Bounds on ground-state correlations in the Kondo–Heisenberg model on the chain at n = 1

Spin-½ electrons move on an infinite one-dimensional lattice. Each site i also has a localized spin ½, labelled i′. The bonds are j–(j+1). Each site has two bonds.

  H = Σ_bonds [−t T_ij + J′ S_i′·S_j′] + Σ_sites J_K S_i·S_i′,

with T_ij = Σ_σ (c†_iσ c_jσ + h.c.), q_i = n_i − 1 and S_i the spin at i. Here t = 1, J′ = 0.2 and J_K = 2. There is n = 1 electron per site, and e is the ground-state energy per site. What can be proved about ⟨S_0·S_0′⟩ and ⟨T_01⟩ and about other local means, in any ground state averaged over the translations and point symmetries of H?

Bounds and proved ranges are rounded outwards (lower ends down, upper ends up). Percentages and ratios come from the printed numbers.

Averaging also over spin rotations and the particle–hole symmetry changes none of the means bounded here. The state's expectation values (moments) have the given density, and obey four more kinds of constraint. Minimizing and maximizing a mean over all symmetric moments that do so is a semidefinite program, whose dual certifies the range.

Positivity: ⟨O†O⟩ ≥ 0 for every O on one bond, and for all linear combinations of the following. Operators are taken from windows: those of radius 0 to 6, counted in bonds, around the sites 0 1 hold 2, 4, 6, 8, 10, 12 and 14 sites. The largest supplies c_i; {b_i, S_i′ c_i}. That of radius 5 supplies S_i; {n_i, n_i², S_i S_i′}; c_i c_i; c†_i c_j; c_i c_j; q_i c_j; S_i c_j; c†_i c_j c_j; q_i c_l. Here a pair i, j is a bond; l is two bonds from i; b_iσ = (2n_i,−σ − 1)c_iσ. Adjoints and all spin components are included, and an index may be primed. These involve 737 moments and give e ≥ −1.9229.

Energy: a ground state lies below every trial state. Uncorrelated sites, filled at random so as to minimize just the on-site terms, have energy −1.5. A Fermi sea among frozen local spins (hardly any net spin) gives e ≤ −1.4528. Matrix-product states of bond dimension 16, 40 and 100 give e ≤ −1.8897, −1.8903 and −1.8904. So the moments' energy is held below −1.8904.

Stationarity: ⟨[H, O]⟩ = 0 for every number-conserving O. A search among O of low degree gave six independent equations with no new moments, raising the bound to −1.9201.

Stability: the state is a ground state of H − μN for some chemical potential μ, so ⟨O†[H − μN, O]⟩ ≥ 0. This is imposed for linear combinations of one-site operators from the window of radius 5. Particle–hole symmetry allows μ = 0, so they may add or remove particles. For Hermitian O it is the sum rule ⟨[O, [H, O]]⟩ ≥ 0:
  O = q_0 gives 2⟨T_01⟩ ≥ 0;
  O = Sᶻ_0 gives −(4/3)⟨S_0·S_0′⟩ + 0.5⟨T_01⟩ ≥ 0.

The table has the proved ranges as constraints are added, and then as some are weakened again.
constraints | ⟨S_0·S_0′⟩ | ⟨T_01⟩ | seconds
single bonds and energy | −0.715 to 0.094 | 0.441 to 2.000 | 0.1
positivity and energy | −0.616 to −0.384 | 0.622 to 1.035 | 6
+ stationarity | −0.573 to −0.453 | 0.705 to 0.914 | 8
+ stability | −0.573 to −0.457 | 0.705 to 0.905 | 12
all four, with the mean-field ceiling −1.4528 | −0.607 to −0.121 | 0.557 to 1.184 | 12
no energy ceiling | −0.607 to −0.120 | 0.557 to 1.184 | 10
no energy ceiling and no stability | −0.623 to 0.250 | −1.269 to 1.262 | 5
For ⟨S_0·S_0′⟩, stationarity narrows the range by 48%, and stability then narrows it by 3.3%. With no ceiling it is 4.2 times as wide, and there stability cuts 44% of the range. For ⟨T_01⟩, stationarity narrows the range by 49%, and stability then narrows it by 4.3%. With no ceiling it is 3.1 times as wide, and there stability cuts 75% of the range.

With all constraints, and P_ij = c†_i↑ c†_i↓ c_j↓ c_j↑ + h.c., the proved ranges are these, beside uncertified values.
mean | bonds apart | proved range | best trial state | mean field
⟨q_0²⟩ | 0 | 0.187 to 0.268 | 0.208 | 0.405
⟨T_01⟩ | 1 | 0.705 to 0.905 | 0.763 | 1.184
⟨T_03⟩ | 3 | −0.293 to 0.142 | −0.064 | −0.301
⟨S_0·S_0′⟩ | 0 | −0.573 to −0.457 | −0.543 | −0.109
⟨S_0′·S_1′⟩ | 1 | −0.368 to −0.143 | −0.205 | −0.250
⟨S_0·S_1⟩ | 1 | −0.169 to −0.067 | −0.104 | −0.179
⟨S_0·S_2⟩ | 2 | −0.097 to 0.134 | 0.018 | 0.050
⟨S_0′·S_2′⟩ | 2 | −0.155 to 0.250 | 0.049 | 0.250
⟨S_0·S_3⟩ | 3 | −0.141 to 0.125 | −0.006 | −0.056
⟨S_0′·S_3′⟩ | 3 | −0.323 to 0.250 | −0.018 | −0.250
⟨S_0·S_4⟩ | 4 | −0.138 to 0.145 | 0.002 | 0.048
⟨q_0 q_1⟩ | 1 | −0.142 to −0.063 | −0.095 | −0.175
⟨q_0 q_2⟩ | 2 | −0.053 to 0.039 | −0.007 | −0.010
⟨q_0 q_3⟩ | 3 | −0.067 to 0.063 | −0.002 | −0.011
⟨P_01⟩ | 1 | 0.064 to 0.139 | 0.095 | 0.175
⟨P_02⟩ | 2 | −0.058 to 0.048 | −0.007 | −0.010

The sign of the spin correlation is antiferromagnetic for ⟨S_0·S_0′⟩, ⟨S_0′·S_1′⟩ and ⟨S_0·S_1⟩, and left open for ⟨S_0·S_2⟩, ⟨S_0′·S_2′⟩, ⟨S_0·S_3⟩, ⟨S_0′·S_3′⟩ and ⟨S_0·S_4⟩. The ranges exclude the mean-field value of 7 of these means. The energy itself is known to 7.6% of the 0.3904 gained over the uncorrelated sites: −1.9201 ≤ e ≤ −1.8904.